Ground state of 19 particles with the Riesz repulsion 1/r² on a cone

19 identical classical particles lie on the cone z = 0.5ρ, ρ ≤ 1 (ρ is the distance from the z axis). Each of the 171 pairs adds v = 1/r², with r the straight-line distance. Enclose the lowest energy E₀ over all configurations.

Bounds, including the cost of any other n, are rounded outwards (lower ones down, upper ones up) after allowing for numerical error, which can move even a round value. Gaps come from the printed bounds, and shares of the gap are rounded so that they add up.

The tangent in r² at r = 1.45 gives v ≥ 0.95124 − 0.22622r² (rounded outwards). All points lie in a ball of squared radius 1, so Σ_pairs r² ≤ 361, and E₀ ≥ 80. A regular 19-gon at ρ = 1 has the distances 0.329, 0.649, 0.952, 1.228, 1.471, 1.674, 1.832, 1.939, 1.993. Unrounded, they give v = 9.228, 2.371, 1.104, 0.6627, 0.4619, 0.3567, 0.2981, 0.2660, 0.2517, so E₀ ≤ 285.1.

The best of 600 numerical descents (point group Cs), with its particles grouped by place on the meridian, and with distances and energies from the unrounded positions:
particles | ρ | z | azimuths φ (°) | nearest r | Σv within
1 | 0 | 0 | – | 0.59 | 0
5 | 0.529 | 0.264 | 14 86 158 230 302 | 0.53 to 0.56 | 17.8739
13 | 1 | 0.5 | 0 28 56 83 111 138 167 194 222 250 277 305 333 | 0.47 to 0.48 | 91.0261
Pairs between rows add 14.2991 (1 with 2), 10.4000 (1 with 3), 79.7241 (2 with 3). The total, verified and rounded up, gives E₀ ≤ 213.324.

Let K(x, x′) = Σ_m K_m(s, s′) cos m(φ − φ′), s being the place on the meridian. If each K_m is a positive semidefinite form in a few functions of s, then Σ_ij K, with i = j included, is a sum of squares. Subtracting it and sharing the one-body terms among the pairs gives E₀ ≥ 171 min [v − 2K(x, x′) + W(x) + W(x′)] with W = −K(x, x)/18. With functions adapted to the trial configuration above, a semidefinite program picks K at sampled positions, and the minimum is then bounded rigorously on small cells that cover all positions. Its dual, the relaxed optimum, is a pair distribution that no configuration need have. The table gives its (uncertified) particle count and mean z in zones cut midway between the rows above. Gaps are relative to 19a|v′(a)| = 168, with a = 0.475 the median nearest distance.
functions for m = 0, 1, … | relaxed optimum | lower bound | gap | seconds
3 2 1 1 | 1 at ≈0, 0.01 at 0.25, 17.99 at 0.5 | 142.3 | 42% | 5.9
4 3 2 2 1 1 | 0.26 at 0.02, 2.16 at 0.17, 16.58 at 0.5 | 183.3 | 18% | 5.8
6 4 3 3 3 2 2 1 1 1 | 1 at ≈0, 4.04 at 0.25, 13.96 at 0.5 | 210.60 | 1.6% | 7.5
8 6 5 5 4 4 3 3 3 2 2 1 1 1 1 | 1 at ≈0, 4.58 at 0.26, 13.42 at 0.5 | 212.920 | 0.24% | 9.4
11 9 8 7 7 6 6 5 5 4 4 3 3 2 2 2 1 1 1 1 | 1 at ≈0, 4.56 at 0.26, 13.44 at 0.5 | 212.973 | 0.21% | 14

A harmonic costs nothing on a thin ring where its own sum vanishes. On the trial's largest row, the unrounded angles give Σ_ij cos m(φ − φ′) = 0, 2×10⁻⁹, 0.0002, 0, 0.02, 0, 9×10⁻⁹, 0.05, 0, 0.002, 4×10⁻⁶, 2×10⁻⁸, 168.71, 2×10⁻⁸ for m = 1 to 14. Of the best kernel's gap of 0.351 (with shares from unrounded values), 46% is the trial's Σ_ij K, led by m = 0 (38%) and m = 5 (5%). Passing from sampled positions to whole cells loses 16%, and the rest is pairs above the minimum.

The number n of particles with z < 0.375 is 6 in the trial and 5.56 in the best kernel's relaxed optimum. Once n is fixed, pairs with two, one or no particles there can have separate minima. For n = 6 a new kernel gives 15 × 1.392272 + 78 × 1.262744 + 78 × 1.203273 ≥ 213.233. One more kernel is made for n = 0 to 5 together and one for n = 7 to 19 together (45 s in all), and each n takes the best bound from any kernel, the earlier ones included:
n | E, at least
0 to 3 | 217.993
4 | 216.008
5 | 213.514
6 | 213.233
7 | 216.953
8 | 222.308
9 to 19 | 227.842
Every ground state thus has n = 6, and any other n costs at least 0.19 more. In all, 213.233 ≤ E₀ ≤ 213.324, a gap of 0.054% against the tangent's 79%.